Levels of a potential that changes its power, bounded by its classical partition function

In the continuum in three dimensions, H = −∇² + V(r) (ħ = 1, mass ½), with V(r) = 30√(1 + r). Bound the lowest level E for ℓ = 0, 1, 2, 3, 5, 7 and 8, from integrals of the Boltzmann factor e^(−tV). Errors, in brackets, are relative to the kinetic energy.

Bounds are rounded outwards (lower ones down, upper ones up). Errors come from the printed numbers, unless stated otherwise.

Dividing out r^ℓ makes each of these levels a ground state in D = 3 + 2ℓ dimensions. There the classical partition function is Z = cJ/t^(D/2), with J = ∫r^(D−1) e^(−tV) dr and c = 2^(1−D)/Γ(D/2). Golden–Thompson gives e^(−tE) ≤ Z for every t (Symanzik's bound). One can instead bound the kinetic energy by the density's entropy (log-Sobolev), and then use Gibbs' variational principle. That raises the bound to E ≥ (D ln(e/2) − ln Z)/t, which is exact for an oscillator. For comparison, Hardy's inequality gives E ≥ min[V + 0.25(D − 2)²/r²]. From above, ψ = e^(−tV/2) has the energy ⟨V⟩ + 0.25t²⟨V′²⟩, where V′ = 15/√(1 + r). Integrals are enclosed in interval arithmetic, and errors are measured from the middle of a validated node count's interval.

For ℓ = 0, D = 3, c = 1/(2√π) and 42.815 < E < 42.816, with a kinetic energy near 3.90.
- Hardy's inequality gives the minimum of V + 0.25/r², at r ≈ 0.34, so E ≥ 36.88 (152%).
- Symanzik, at t = 0.47: J ≈ 6.469×10⁻⁹ and ln Z ≈ −18.989, so E ≥ 40.40 (62%).
- Log-Sobolev, at t = 0.4: J ≈ 9.1756×10⁻⁸, so tE is at least about 0.9206 + 16.0952, and E ≥ 42.53 (7.3%). Numerically, Gibbs' step causes 83% of the unrounded error.
- The trial state, at t = 0.36: ⟨V⟩ ≈ 39.723 and ⟨V′²⟩ ≈ 135.04, so E ≤ 44.10 (33%).

The log-Sobolev bound in the other sectors:
ℓ | c | t | J | ln Z | lower
1 | 1/(12√π) | 0.48 | 1.875×10⁻⁹ | −21.317 | 47.60 (5.3%)
2 | 1/(120√π) | 0.55 | 9.595×10⁻¹¹ | −26.335 | 51.78 (4.3%)
3 | 1/(1680√π) | 0.62 | 6.558×10⁻¹² | −31.598 | 55.41 (3.6%)
5 | 1/(665280√π) | 0.73 | 2.378×10⁻¹³ | −41.002 | 61.63 (2.7%)
7 | 1/(518918400√π) | 0.84 | 1.486×10⁻¹⁴ | −50.998 | 66.92 (2.2%)
8 | 1/(17643225600√π) | 0.88 | 1.015×10⁻¹⁴ | −55.173 | 69.32 (2.0%)

The other two lower bounds, the trial state's upper bound, and the true level with its uncertified kinetic energy:
ℓ | Hardy | Symanzik | trial state | E between | ⟨T⟩
1 | 43.68 (79%) | 44.66 (61%) | 49.08 (23%) | 47.882 and 47.883 | 5.31
2 | 48.62 (53%) | 48.19 (60%) | 53.19 (18%) | 52.055 and 52.056 | 6.44
3 | 52.70 (40%) | 51.28 (60%) | 56.76 (15%) | 55.678 and 55.679 | 7.38
5 | 59.46 (27%) | 56.58 (59%) | 62.87 (11%) | 61.872 and 61.873 | 8.95
7 | 65.0 (21%) | 61.1 (59%) | 68.08 (9.1%) | 67.147 and 67.148 | 10.3
8 | 67.6 (18%) | 63.1 (60%) | 70.44 (8.3%) | 69.540 and 69.541 | 10.8

Hardy beats Symanzik for ℓ = 2, 3, 5, 7 and 8, but never beats log-Sobolev here.